Raising a 2-RDM bound without knowing the answer: one C–S σ bond and one Si=C bond of the molecule [SiH2]=CS

The molecule CH₄SSi (SMILES [SiH2]=CS). Bond lengths in Å: Si–C 1.76; C–S 1.78. We keep 6 electrons in 6 atom-centred combinations of RHF/6-31G* orbitals, and freeze the other 34. They are 1 = sp(C→S), 2 = sp(S→C), 3 = sp(Si→C), 4 = sp(C→Si), 5 = p(Si), 6 = p(C).

H = Σ h_pq E_pq + ½ Σ (pq|rs)(E_pq E_rs − δ_qr E_ps), where E_pq = a_p†a_q + b_p†b_q, and a and b annihilate up and down electrons. Our bounds are for this finite model, defined by these rounded integrals, with h_pq = h_qp, (pq|rs) = (qp|rs) = (rs|pq) and all others zero. Repulsion integrals under 2 were replaced by their mean field. All energies are in millihartree.
h11 = −2738, h22 = −1962, h33 = −1874, h44 = −2805, h55 = −1589, h66 = −2467, h12 = −392, h13 = −46, h14 = −111, h23 = −55, h24 = −77, h34 = −430, h56 = −83
(11|11) = 771, (11|22) = 427, (11|33) = 311, (11|44) = 589, (11|55) = 242, (11|66) = 574, (22|22) = 592, (22|33) = 206, (22|44) = 303, (22|55) = 180, (22|66) = 323, (33|33) = 459, (33|44) = 412, (33|55) = 363, (33|66) = 325, (44|44) = 785, (44|55) = 298, (44|66) = 580, (55|55) = 363, (55|66) = 258, (66|66) = 586
(12|12) = 18, (13|13) = 8, (14|14) = 50, (16|16) = 53, (24|24) = 4, (25|25) = 2, (26|26) = 2, (34|34) = 18, (35|35) = 47, (36|36) = 7, (45|45) = 2, (46|46) = 70, (56|56) = 6
(11|12) = 24, (11|13) = 35, (11|14) = 22, (11|24) = 9, (11|56) = −15, (22|12) = 34, (22|13) = 21, (22|14) = 16, (22|23) = −4, (22|24) = −13, (22|34) = 5, (22|56) = −5, (33|12) = 2, (33|13) = −16, (33|14) = −4, (33|24) = 13, (33|34) = 34, (33|56) = 9, (44|12) = −8, (44|13) = 7, (44|14) = −3, (44|24) = 27, (44|34) = 24, (44|56) = −3, (55|12) = 3, (55|13) = −11, (55|24) = 7, (55|34) = 11, (66|12) = 2, (66|13) = 17, (66|14) = 2, (66|24) = 15, (66|34) = 10, (66|56) = −8
(12|13) = 2, (12|14) = 7, (12|24) = −2, (13|34) = −4, (13|56) = −2, (14|23) = 2, (14|24) = −6, (15|16) = −5, (15|35) = −4, (15|46) = −4, (16|25) = 3, (16|35) = 5, (16|36) = 6, (16|46) = 28, (25|46) = 2, (26|35) = 2, (26|46) = 3, (34|56) = 6, (35|36) = 13, (35|45) = 3, (35|46) = 19, (36|45) = 3, (36|46) = 9, (45|46) = 2

We want a good lower bound on the energy E of the lowest singlet, and will compare with a trial state only at the end. The variational 2-RDM (two-electron reduced density matrix) lower bound, or bootstrap, is a semidefinite program. Its unknowns are the one- and two-body moments (expectation values), and it minimizes ⟨H⟩ under conditions that the true state meets. The moments that it finds, the minimizer, need not be those of any state. They can be taken real, and averaged over spin rotations and the changes of orbitals' signs that leave H unchanged. We start with the sum rules ⟨N⟩ = 6, ⟨E_pq N⟩ = 6⟨E_pq⟩ and ⟨S²⟩ = 0, and with ⟨O†O⟩ ≥ 0 for every O that removes two electrons (the P condition), adds two (Q) or moves one (G). At each step we try further conditions, going on to larger ones, up to a limit, if none gains much. We shortlist them by their results, and from that list keep the cheapest that gains at least three quarters as much as the best.

For orbital 1, say, α1 = a1†a1, β1 = b1†b1, α1′ = 1 − α1, n1 = E11, q1 = n1 − 1, S1 is its spin, and s1 projects on single occupation. Numbers are computed in floating point unless they are called proved. Proved bounds are rounded outwards. Unproved energies and gains can be off by 1 in their last digit, as we round them so that they add up. Working uses the printed numbers, an expectation value given without working uses the unrounded moments, and a 0 may be a small number rounded.

Step 1. P, Q and G give −9589.187. We show a few of the moments, rounded, in units of 10⁻⁵.
moment | meaning | minimizer
q4 | excess electrons in sp(C→Si) | 23996
q3 | excess electrons in sp(Si→C) | −23941
q5 | excess electrons in p(Si) | −7060
q3q4 | excess electrons in sp(Si→C) times excess electrons in sp(C→Si) | −47063
q1q2 | excess electrons in sp(C→S) times excess electrons in sp(S→C) | −40892
q5q6 | excess electrons in p(Si) times excess electrons in p(C) | −30266
S5·S6 | spin correlation of p(Si) and p(C) | −51822
S1·S2 | spin correlation of sp(C→S) and sp(S→C) | −44200
S3·S4 | spin correlation of sp(Si→C) and sp(C→Si) | −39422
E21E43 | electrons from sp(C→S) to sp(S→C) and from sp(Si→C) to sp(C→Si) | 98853
E34E65 | electrons from sp(C→Si) to sp(Si→C) and from p(Si) to p(C) | 97754
E21 | an electron from sp(C→S) to sp(S→C) | 97748

Erdahl's T1 condition is ⟨O†O + OO†⟩ ≥ 0 for any sum O of products of three annihilators. The three-body terms cancel. T2 is like T1, but for products of a creator followed by two annihilators. The negative eigenvalues of the whole T1 matrix, over spin orbitals, add up to −11576 in those units, with most weight on products of the orbitals 126 (6%), 125 (6%), 346 (4%) and 345 (4%). Those of T2 add up to −56361, led by 5†12 (2%), 6†12 (2%), 1†24 (2%) and 2†13 (2%).

To find the numbered tests, we scan thousands of simple inequalities at the minimizer, and pick a few that it breaks, favouring short ones with a large estimated gain.

(1) This tests the spins and occupations of sp(C→S), sp(S→C) and p(Si) with the T2 operators u = b1†a1a2 and v = b5†a2a5, writing (u,v) for ⟨u†v + vu†⟩.
(u,u) = ⟨α1β1′α2 + α1′β1α2′⟩ = ⟨β1 − α1β1 + α1α2 − β1α2⟩ = 51058 − 21544 + 55 − 29521 = 48
(v,v) = ⟨α2α5β5′ + α2′α5′β5⟩ = ⟨β5 + α2α5 − α2β5 − α5β5⟩ = 46470 + 23009 − 21133 − 11611 = 36735
(u,v) = ⟨a1†b5†b1a5⟩ = 1985
For O = 20u − v, (O,O) = 400(48) + 36735 − 40(1985) = −23465, which is impossible.

(2) X = α1 + α2 + α6 − 1 takes integer values, so X(X − 1) ≥ 0.
⟨½X(X − 1)⟩ = ⟨1 − α1 − α2 − α6 + α1α2 + α1α6 + α2α6⟩ = 100000 − 51058 − 48964 − 53480 + 55 + 27554 + 25867 = −26, which is impossible.

Braces limit O to some orbitals. Three sets in braces give the orbitals for each of O's three factors. Doublet or quartet limits O to that spin. We can ask that a few orbitals have a positive reduced density matrix, with only the electron numbers and spins that the other orbitals can complete. Its higher moments are new unknowns, shared with any other condition on those orbitals. The Brillouin conditions are ⟨[H, E_pq]⟩ = 0, which holds in any eigenstate.
A condition's cost is its number of Lagrange multipliers: one for an equation or inequality, and r(r + 1)/2 for each spin block with r rows, which makes 2034 for P, Q and G. Its least eigenvalue is that of its matrix at the current minimizer, in the moments' units, with a row for each distinct product of operators. Its gain is the rise in the bound when we add it and solve again. A density matrix has a row for each allowed state. Higher moments are chosen to make the least eigenvalue as large as possible, even where kept conditions share them.
To search for good orbitals for a type of condition, we estimate the gains of many choices, solve with up to three of the most promising, and list the best. Other candidates may just take the orbitals of a numbered test. In all we solve with 17 conditions, and list 10.
condition | cost | least eigenvalue | gain
Brillouin conditions | 15 | – | 0.000
(2) for every choice of orbitals | 20 | – | 0.035
T1 on {1,2,4} | 37 | −82 | 0.192
quartet T2 on {1,2,5} | 45 | −111 | 0.294
quartet T2 on {1,5,6}†{1,5}{2,5} | 45 | −105 | 0.386
T2 on {1,5}†{2}{1,5} | 46 | −60 | 0.179
density matrix of {1,2,6} | 105 | −14 | 0.541
density matrix of {1,2,4} | 105 | −19 | 0.580
(1) for every choice of orbitals | 120 | – | 0.150
doublet T1 on {2,3}{1,2,4}{1,3,4} | 171 | −249 | 0.796
Nothing comes from the Brillouin conditions, since P, Q and G are the same in any orbitals, so that no rotation of the minimizer can lower its energy. We keep doublet T1 on {2,3}{1,2,4}{1,3,4}, and the bound rises to −9588.391.

Step 2. The unit is now 10⁻⁴. From here on we mostly pick moments that have changed a lot, or that a test below depends on.
moment | meaning | last minimizer | minimizer
s1 | sp(C→S) singly occupied | 5903 | 5877
S1·S5 | spin correlation of sp(C→S) and p(Si) | −298 | −253
S2·S6 | spin correlation of sp(S→C) and p(C) | −301 | −249
E21 | an electron from sp(C→S) to sp(S→C) | 9775 | 9784
E62E15 | electrons from sp(S→C) to p(C) and from p(Si) to sp(C→S) | −4416 | −4393

The negative eigenvalues of T1 add up to −771, led by 126 (11%), 125 (10%), 346 (9%) and 345 (7%). Those of T2 add up to −3752, led by 5†36 (3%), 6†56 (3%), 6†45 (3%) and 5†56 (3%).

(3) This tests the amplitude for moving two electrons from sp(S→C) and p(Si) to sp(C→S) and p(C) with the T2 operators u = b1†a1a2, v = b5†a1a6 and w = b6†a2a6.
(u,u) = ⟨α1β1′α2 + α1′β1α2′⟩ = ⟨β1 − α1β1 + α1α2 − β1α2⟩ = 5105 − 2167 + 7 − 2944 = 1
(v,v) = ⟨α1β5′α6 + α1′β5α6′⟩ = ⟨β5 − α1β5 + α1α6 − β5α6⟩ = 4638 − 2519 + 2744 − 3473 = 1390
(w,w) = ⟨α2α6β6′ + α2′α6′β6⟩ = ⟨β6 + α2α6 − α2β6 − α6β6⟩ = 5354 + 2604 − 2771 − 1888 = 3299
(u,v) = ⟨−a6†b1†b5a2⟩ = 81
(u,w) = ⟨a1†b6†b1a6⟩ = −167
(v,w) = ⟨−a1†b6†b5a2⟩ = −2034
For O = 10u + v + w, (O,O) = 100(1) + 1390 + 3299 + 20(81) + 20(−167) + 2(−2034) = −999, which is impossible.

(4) X = α1 + α2 + β6 − 1 takes integer values, so X(X − 1) ≥ 0.
⟨½X(X − 1)⟩ = ⟨1 − α1 − α2 − β6 + α1α2 + α1β6 + α2β6⟩ = 10000 − 5105 − 4899 − 5354 + 7 + 2577 + 2771 = −3, which is impossible.

(5) This tests the spins and occupations of sp(C→S), sp(S→C) and p(C) with the T1 operators u = a1a2b6 and v = a1b2a6.
(u,u) = ⟨α1α2β6 + α1′α2′β6′⟩ = ⟨1 − α1 − α2 − β6 + α1α2 + α1β6 + α2β6⟩ = 10000 − 5105 − 4899 − 5354 + 7 + 2577 + 2771 = −3, which is already impossible
(v,v) = ⟨α1β2α6 + α1′β2′α6′⟩ = ⟨1 − α1 − β2 − α6 + α1β2 + α1α6 + β2α6⟩ = 10000 − 5105 − 4899 − 5354 + 2944 + 2744 + 2771 = 3101
(u,v) = ⟨−a2†b6†b2a6⟩ = −166
For O = 20u + v, (O,O) = 400(−3) + 3101 + 40(−166) = −4739, which is impossible.

We solve with 18 conditions, and list 9.
condition | cost | least eigenvalue | gain
(3) with any coefficients | 6 | −9.5 | 0.202
(4) for every choice of orbitals | 60 | – | 0.014
density matrix of {1,2,6} | 105 | −1.9 | 0.451
doublet T1 on {1,2}{1,4}{5,6} | 105 | −32 | 0.680
(5) for every choice of orbitals | 120 | – | 0.233
T2 on {1,5,6}†{1,2}{2,6} | 276 | −14 | 0.229
quartet T2 on {1,2,5,6} | 300 | −19 | 0.549
quartet T2 on {1,2,3,6}†{1,5,6}{2,5,6} | 300 | −22 | 0.671
T2 on {1,3,6}†{1,6}{2,5} | 378 | −15 | 0.277
We keep doublet T1 on {1,2}{1,4}{5,6}, and the bound rises to −9587.711.

Step 3.
moment | meaning | last minimizer | minimizer
s4 | sp(C→Si) singly occupied | 5289 | 5278
S1·S6 | spin correlation of sp(C→S) and p(C) | 250 | 207
S2·S5 | spin correlation of sp(S→C) and p(Si) | 244 | 206
S4·S5 | spin correlation of sp(C→Si) and p(Si) | −257 | −281
E65 | an electron from p(Si) to p(C) | 8955 | 8976

The negative eigenvalues of T1 add up to −618, led by 346 (8%), 345 (8%), 125 (7%) and 126 (6%). Those of T2 add up to −2906, led by 5†36 (3%), 6†45 (3%), 6†15 (3%) and 6†12 (2%).

(6) This tests the amplitude for moving two electrons from sp(Si→C) and sp(C→Si) to p(Si) and p(C) with the T2 operators u = b4†a4a5, v = b3†a3a5, w = b6†a3a4 and x = b2†a3a5.
(u,u) = ⟨α4β4′α5 + α4′β4α5′⟩ = ⟨β4 − α4β4 + α4α5 − β4α5⟩ = 2452
(v,v) = ⟨α3β3′α5 + α3′β3α5′⟩ = ⟨β3 − α3β3 + α3α5 − β3α5⟩ = 2811
(w,w) = ⟨α3α4β6′ + α3′α4′β6⟩ = ⟨β6 + α3α4 − α3β6 − α4β6⟩ = 8
(x,x) = ⟨β2′α3α5 + β2α3′α5′⟩ = ⟨β2 − β2α3 − β2α5 + α3α5⟩ = 2685
(u,v) = ⟨−a3†b4†b3a4⟩ = −2628
(u,w) = ⟨a5†b6†b4a3⟩ = 115
(u,x) = ⟨−a3†b4†b2a4⟩ = −35
(v,w) = ⟨−a5†b6†b3a4⟩ = −128
(v,x) = ⟨b3†b2 − b3†b2α3 − b3†b2α5⟩ = −17
(w,x) = ⟨−a5†b6†b2a4⟩ = −68
For O = 20u + 19v + 13w + x, (O,O) = 400(2452) + 361(2811) + 169(8) + 2685 + 760(−2628) + 520(115) + 40(−35) + 494(−128) + 38(−17) + 26(−68) = −4918, which is impossible.

(7) This tests the amplitude for moving an electron from sp(C→S) to sp(C→Si) with the T1 operators u = a1a2a5, v = a3a4a5 and w = a2a4a5.
(u,u) = ⟨α1α2α5 + α1′α2′α5′⟩ = ⟨1 − α1 − α2 − α5 + α1α2 + α1α5 + α2α5⟩ = −2, which is already impossible
(v,v) = ⟨α3α4α5 + α3′α4′α5′⟩ = ⟨1 − α3 − α4 − α5 + α3α4 + α3α5 + α4α5⟩ = −3, which is already impossible
(w,w) = ⟨α2α4α5 + α2′α4′α5′⟩ = ⟨1 − α2 − α4 − α5 + α2α4 + α2α5 + α4α5⟩ = 2554
(u,v) = ⟨a3†a4†a2a1⟩ = 1
(u,w) = ⟨a4†a1 − a4†a1α2 − a4†a1α5⟩ = 79
(v,w) = ⟨−a3†a2 + a3†a2α4 + a3†a2α5⟩ = −29
For O = 20u − 13v − w, (O,O) = 400(−2) + 169(−3) + 2554 − 520(1) − 40(79) + 26(−29) = −3187, which is impossible.

T2′ extends T2 by letting each of its two squares add its own single annihilators, on any of the same orbitals, to O.
We solve with 31 conditions, and list 12. From a long list like this one we also drop some at random, but never the best of all.
condition | cost | least eigenvalue | gain
(7) alone | 1 | – | 0.118
(6) alone | 1 | – | 0.150
(7) with any coefficients | 6 | −5.5 | 0.146
Brillouin conditions | 15 | – | 0.001
quartet T2 on {1,3,4}†{3,5,6}{4,5,6} | 171 | −9.0 | 0.217
quartet T2 on {1,2,3,6}†{1,5,6}{2,5,6} | 300 | −21 | 0.255
T2 on {2,3,4,6}†{3,4}{4,5} | 484 | −7.4 | 0.288
T2 on {1,2,3,4}†{1,2,3}{1,2,3} | 744 | −7.5 | 0.159
T1 on {2,3,4,5,6} | 875 | −21 | 0.598
T2 on {1,3,4,6}†{3,5}{4,5,6} | 1200 | −14 | 0.431
density matrices of {1,2,3,4} and {1,2,4,6} | 1720 | −0.64 | 1.042
T2′ on {1,2,5}†{2,6}{1,4,5,6} | 1771 | −16 | 0.191
We keep the density matrices of {1,2,3,4} and {1,2,4,6}, and the bound rises to −9586.669.

Step 4. The unit is now 10⁻⁵.
moment | meaning | last minimizer | minimizer
S1·S3 | spin correlation of sp(C→S) and sp(Si→C) | −482 | −727
S2·S4 | spin correlation of sp(S→C) and sp(C→Si) | −482 | −704
S5·S6 | spin correlation of p(Si) and p(C) | −51362 | −51819
E43 | an electron from sp(Si→C) to sp(C→Si) | 94924 | 94986
E53E64 | electrons from sp(Si→C) to p(Si) and from sp(C→Si) to p(C) | 2029 | 1692

The negative eigenvalues of T1 add up to −3157, led by 345 (8%), 366 (7%), 256 (7%) and 455 (6%). Those of T2 add up to −15627, led by 5†56 (5%), 6†45 (5%), 5†36 (5%) and 6†56 (4%).

(8) This tests the amplitude for moving two electrons from sp(Si→C) and sp(C→Si) to p(Si) and p(C) with the T1 operators u = a2a3a4 and v = a2a5a6.
(u,u) = ⟨α2α3α4 + α2′α3′α4′⟩ = ⟨1 − α2 − α3 − α4 + α2α3 + α2α4 + α3α4⟩ = 74
(v,v) = ⟨α2α5α6 + α2′α5′α6′⟩ = ⟨1 − α2 − α5 − α6 + α2α5 + α2α6 + α5α6⟩ = 65
(u,v) = ⟨a5†a6†a4a3⟩ = −107
For O = u + v, (O,O) = 74 + 65 + 2(−107) = −75, which is impossible.

(9) This tests the amplitude for moving two electrons from sp(Si→C) and sp(C→Si) to p(Si) and p(C) with the T2 operators u = b2†a3a4 and v = b2†a5a6.
(u,u) = ⟨β2′α3α4 + β2α3′α4′⟩ = ⟨β2 − β2α3 − β2α4 + α3α4⟩ = 48965 − 17719 − 31263 + 131 = 114
(v,v) = ⟨β2′α5α6 + β2α5′α6′⟩ = ⟨β2 − β2α5 − β2α6 + α5α6⟩ = 48965 − 21271 − 27725 + 111 = 80
(u,v) = ⟨a5†a6†a4a3⟩ = −107
For O = u + v, (O,O) = 114 + 80 + 2(−107) = −20, which is impossible.

We solve with 11 conditions, and list 8.
condition | cost | least eigenvalue | gain
(9) alone | 1 | – | 0.025
(8) alone | 1 | – | 0.181
(8) with any coefficients | 3 | −38 | 0.182
T2 on {2}†{3,5}{4,6} | 46 | −12 | 0.031
T1 on {2,3,4,5,6} | 875 | −180 | 0.559
quartet T2 on {1,2,3,4,6}†{1,4,5,6}{3,4,5,6} | 1275 | −110 | 0.482
quartet T2 on {1,3,4,5,6} | 1275 | −187 | 0.556
doublet T1 | 2485 | −201 | 0.910
We keep doublet T1, and the bound rises to −9585.759.

Step 5. The unit is now 10⁻⁴.
moment | meaning | last minimizer | minimizer
s6 | p(C) singly occupied | 6956 | 6891
S1·S5 | spin correlation of sp(C→S) and p(Si) | −218 | −198
S2·S6 | spin correlation of sp(S→C) and p(C) | −221 | −201
E43 | an electron from sp(Si→C) to sp(C→Si) | 9499 | 9505
E65 | an electron from p(Si) to p(C) | 8973 | 9013

The whole T1 matrix has hardly any negative part. The negative eigenvalues of T2 add up to −205, led by 5†56 (9%), 6†56 (7%), 5†66 (5%) and 6†45 (5%).

We solve with 9 conditions, and list 6.
condition | cost | least eigenvalue | gain
T1 on {2,3,4,5,6} | 875 | 0.25 | 0.000
all of T1 | 2695 | −0.01 | 0.000
quartet T2 on {1,2,3,5,6}†{1,3,4,5,6}{2,3,4,5,6} | 2850 | −3.0 | 0.060
T2′ on {1,4,5,6} | 2928 | −7.7 | 0.097
T2′ on {1,3,4,6}†{2,3,4,6}{2,3,4,5,6} | 6706 | −12 | 0.298
T2′ on {1,4,5,6}†{1,4,5,6}{1,2,3,4,6} | 10912 | −14 | 0.456
The last addition has cut the gain of T1 on {2,3,4,5,6} from 0.559 to 0.000. We keep T2′ on {1,4,5,6}†{1,4,5,6}{1,2,3,4,6}, and the bound rises to −9585.303.

We stop here, at our limit of five steps.

How much is still missing? The bound has risen by 3.884, while the sum of T2's negative eigenvalues, in units of 10⁻⁴, has gone from −5636 to −30. But that sum can't see what T2 itself misses, so a small one doesn't mean a small gap. To know, we need an upper bound.
A configuration lists the number of electrons in each orbital. The upper bound comes from a trial state, here the lowest singlet eigenvector, at −9585.000. Its main configurations, with their weights rounded down, are 111111 21.2%, 110211 14.6%, 201111 8.3%, 021111 6.6%, 111102 6.3%, 020211 5.5%. So the gap was 4.187 and is now 0.303, with 93% of it closed.

These five additions cost 15393. Leaving out each addition in turn would lose 0.000, 0.000, 0.104, 0.073 and 0.456. So doublet T1 on {2,3}{1,2,4}{1,3,4}, for one, could now be dropped. For comparison, P, Q and G would leave 1.020 with all of T1 at a cost of 2695, or 0.137 with all of T2′ at a cost of 30201.

For the conditions that we kept, the Lagrange multipliers write H as a constant plus terms with nonnegative expectation values (a sum-of-squares certificate, too long to print). Rounding them and the trial state, checking in exact arithmetic and rounding the result outwards proves −9585.304 ≤ E ≤ −9584.999.
Evaluating the certificate in the trial state shows where the remaining gap is, rounded so as to add up: 0.009 in P, 0.006 in Q, 0.074 in G, 0.025 in the density matrices of {1,2,3,4} and {1,2,4,6}, 0.025 in doublet T1 and 0.164 in T2′ on {1,4,5,6}†{1,4,5,6}{1,2,3,4,6}. The other conditions have under 0.001 each.